Positive operators on three qubits: is (A + B)² ≥ A²?

X, Y, Z are Pauli matrices, and a string is a product of them. Show that A and B are nonnegative, and decide whether (A + B)² ≥ A², as it would be for numbers.
  (a) A = 9 + 4Z₁X₂ − 4X₁Z₂ + X₃; B = 3 − Z₃ − 2Z₁Z₃
  (b) A = 10 + 4Z₁X₂ + 2X₁Z₂ + 4X₃; B = 7 + 4Z₃ − 3Z₁Z₃
  (c) A = 7 + 2Z₁X₂ − X₁Z₂ + 4X₃; B = 2 − Z₃ − Z₁Z₃
  (d) A = 11 − 4Z₁X₂ + 4X₁Z₂ + 3X₃; B = 7 + 4Z₃ − 3Z₁Z₃

Bounds are rounded outwards (lower ones down, upper ones up).

(a) A sum Σ aP of mutually anticommuting strings squares to Σ a², so it is at least −√(Σ a²). Splitting the terms into such groups,
  4Z₁X₂ − 4X₁Z₂ + X₃ ≥ −9 (term by term)
and A ≥ 0. Likewise
  −Z₃ − 2Z₁Z₃ ≥ −3 (term by term)
and B ≥ 0. If A and B commuted, that would settle it. But AB − BA = −16iY₁Z₂Z₃ + 2iY₃ + 4iZ₁Y₃.

Anticommuting pairs drop out of the symmetric product: AB + BA = 54 − 8Z₁X₂Z₃ − 16X₂Z₃ + 24Z₁X₂ + 8X₁Z₂Z₃ − 24X₁Z₂ + 6X₃ − 18Z₃ − 36Z₁Z₃, and B² = 14 + 4Z₁ − 6Z₃ − 12Z₁Z₃. The question is whether M = (A + B)² − A² = AB + BA + B² = 68 + 2H is nonnegative, where H = −4Z₁X₂Z₃ − 8X₂Z₃ + 12Z₁X₂ + 4X₁Z₂Z₃ − 12X₁Z₂ + 3X₃ − 12Z₃ − 24Z₁Z₃ + 2Z₁.

Take the state (unnormalized, with Z = 1 on ↑):
  7|↑↑↑⟩ − |↑↑↓⟩ − 7|↑↓↑⟩ + |↑↓↓⟩ + 2|↓↑↑⟩ − |↓↑↓⟩ + 2|↓↓↑⟩ − |↓↓↓⟩ on sites 1, 2 and 3, with ⟨Z₁⟩ = ⟨Z₁Z₃⟩ = 9/11, ⟨X₃⟩ = −18/55, ⟨Z₃⟩ = 51/55, ⟨X₁Z₂⟩ = 6/11, ⟨Z₁X₂⟩ = −1, ⟨X₂Z₃⟩ = −9/11, ⟨X₁Z₂Z₃⟩ = 26/55, ⟨Z₁X₂Z₃⟩ = −51/55
This gives ⟨H⟩ = −4·(−51/55) − 8·(−9/11) + 12·(−1) + 4·(26/55) − 12·(6/11) + 3·(−18/55) − 12·(51/55) − 24·(9/11) + 2·(9/11) = −2008/55 ≤ −36.5090. Then ⟨M⟩ = 68 + 2·(−2008/55) = −276/55 ≤ −5.0181, so the inequality is false. M's least eigenvalue (uncertified) is about −5.190.

(b) Grouping the terms,
  4Z₁X₂ + 2X₁Z₂ + 4X₃ ≥ −10 (term by term)
and A ≥ 0. Likewise
  4Z₃ − 3Z₁Z₃ ≥ −7 (term by term)
and B ≥ 0. But AB − BA = 12iY₁Z₂Z₃ − 32iY₃ + 24iZ₁Y₃.

Now AB + BA = 140 + 32Z₁X₂Z₃ − 24X₂Z₃ + 56Z₁X₂ + 16X₁Z₂Z₃ + 28X₁Z₂ + 56X₃ + 80Z₃ − 60Z₁Z₃, and B² = 74 − 24Z₁ + 56Z₃ − 42Z₁Z₃. The question is whether M = AB + BA + B² = 214 + 2H is nonnegative, where H = 16Z₁X₂Z₃ − 12X₂Z₃ + 28Z₁X₂ + 8X₁Z₂Z₃ + 14X₁Z₂ + 28X₃ + 68Z₃ − 51Z₁Z₃ − 12Z₁.

Take the state:
  |↑↑↑⟩ − |↑↑↓⟩ − |↑↓↑⟩ + |↑↓↓⟩ − |↓↑↑⟩ + 6|↓↑↓⟩ − |↓↓↑⟩ + 6|↓↓↓⟩ on sites 1, 2 and 3, with ⟨Z₁⟩ = ⟨Z₃⟩ = ⟨X₂Z₃⟩ = −35/39, ⟨X₃⟩ = ⟨X₁Z₂⟩ = −14/39, ⟨Z₁X₂⟩ = −1, ⟨Z₁Z₃⟩ = ⟨Z₁X₂Z₃⟩ = 35/39, ⟨X₁Z₂Z₃⟩ = 10/39
This gives ⟨H⟩ = 16·(35/39) − 12·(−35/39) + 28·(−1) + 8·(10/39) + 14·(−14/39) + 28·(−14/39) + 68·(−35/39) − 51·(35/39) − 12·(−35/39) = −1455/13 ≤ −111.9230. Then ⟨M⟩ = 214 + 2·(−1455/13) = −128/13 ≤ −9.8461, so the inequality is false. M's least eigenvalue is about −10.661.

(c) Grouping the terms,
  2Z₁X₂ − X₁Z₂ + 4X₃ ≥ −7 (term by term)
and A ≥ 0. Likewise
  −Z₃ − Z₁Z₃ ≥ −2 (term by term)
and B ≥ 0. But AB − BA = −2iY₁Z₂Z₃ + 8iY₃ + 8iZ₁Y₃.

Now AB + BA = 28 − 4Z₁X₂Z₃ − 4X₂Z₃ + 8Z₁X₂ + 2X₁Z₂Z₃ − 4X₁Z₂ + 16X₃ − 14Z₃ − 14Z₁Z₃, and B² = 6 + 2Z₁ − 4Z₃ − 4Z₁Z₃. The question is whether M = AB + BA + B² = 34 + 2H is nonnegative, where H = −2Z₁X₂Z₃ − 2X₂Z₃ + 4Z₁X₂ + X₁Z₂Z₃ − 2X₁Z₂ + 8X₃ − 9Z₃ − 9Z₁Z₃ + Z₁.

Take the state:
  7|↑↑↑⟩ − 2|↑↑↓⟩ − 7|↑↓↑⟩ + 2|↑↓↓⟩ + |↓↑↑⟩ − |↓↑↓⟩ + |↓↓↑⟩ − |↓↓↓⟩ on sites 1, 2 and 3, with ⟨Z₁⟩ = 51/55, ⟨X₃⟩ = −6/11, ⟨Z₃⟩ = ⟨Z₁Z₃⟩ = 9/11, ⟨X₁Z₂⟩ = 18/55, ⟨Z₁X₂⟩ = −1, ⟨X₂Z₃⟩ = ⟨Z₁X₂Z₃⟩ = −9/11, ⟨X₁Z₂Z₃⟩ = 2/11
This gives ⟨H⟩ = −2·(−9/11) − 2·(−9/11) + 4·(−1) + 2/11 − 2·(18/55) + 8·(−6/11) − 9·(9/11) − 9·(9/11) + 51/55 = −213/11 ≤ −19.3636. Then ⟨M⟩ = 34 + 2·(−213/11) = −52/11 ≤ −4.7272, so the inequality is false. M's least eigenvalue is about −4.732.

(d) Grouping the terms,
  −4Z₁X₂ + 4X₁Z₂ + 3X₃ ≥ −11 (term by term)
and A ≥ 0. Likewise
  4Z₃ − 3Z₁Z₃ ≥ −7 (term by term)
and B ≥ 0. But AB − BA = 24iY₁Z₂Z₃ − 24iY₃ + 18iZ₁Y₃.

Now AB + BA = 154 − 32Z₁X₂Z₃ + 24X₂Z₃ − 56Z₁X₂ + 32X₁Z₂Z₃ + 56X₁Z₂ + 42X₃ + 88Z₃ − 66Z₁Z₃, and B² = 74 − 24Z₁ + 56Z₃ − 42Z₁Z₃. The question is whether M = AB + BA + B² = 228 + 2H is nonnegative, where H = −16Z₁X₂Z₃ + 12X₂Z₃ − 28Z₁X₂ + 16X₁Z₂Z₃ + 28X₁Z₂ + 21X₃ + 72Z₃ − 54Z₁Z₃ − 12Z₁.

Take the state:
  |↑↑↑⟩ − 2|↑↑↓⟩ + |↑↓↑⟩ − 2|↑↓↓⟩ − |↓↑↑⟩ + 7|↓↑↓⟩ + |↓↓↑⟩ − 7|↓↓↓⟩ on sites 1, 2 and 3, with ⟨Z₁⟩ = −9/11, ⟨X₃⟩ = −18/55, ⟨Z₃⟩ = ⟨Z₁X₂Z₃⟩ = −51/55, ⟨X₁Z₂⟩ = −6/11, ⟨Z₁X₂⟩ = 1, ⟨Z₁Z₃⟩ = ⟨X₂Z₃⟩ = 9/11, ⟨X₁Z₂Z₃⟩ = 26/55
This gives ⟨H⟩ = −16·(−51/55) + 12·(9/11) − 28 + 16·(26/55) + 28·(−6/11) + 21·(−18/55) + 72·(−51/55) − 54·(9/11) − 12·(−9/11) = −6548/55 ≤ −119.0545. Then ⟨M⟩ = 228 + 2·(−6548/55) = −556/55 ≤ −10.1090, so the inequality is false. M's least eigenvalue is about −10.645.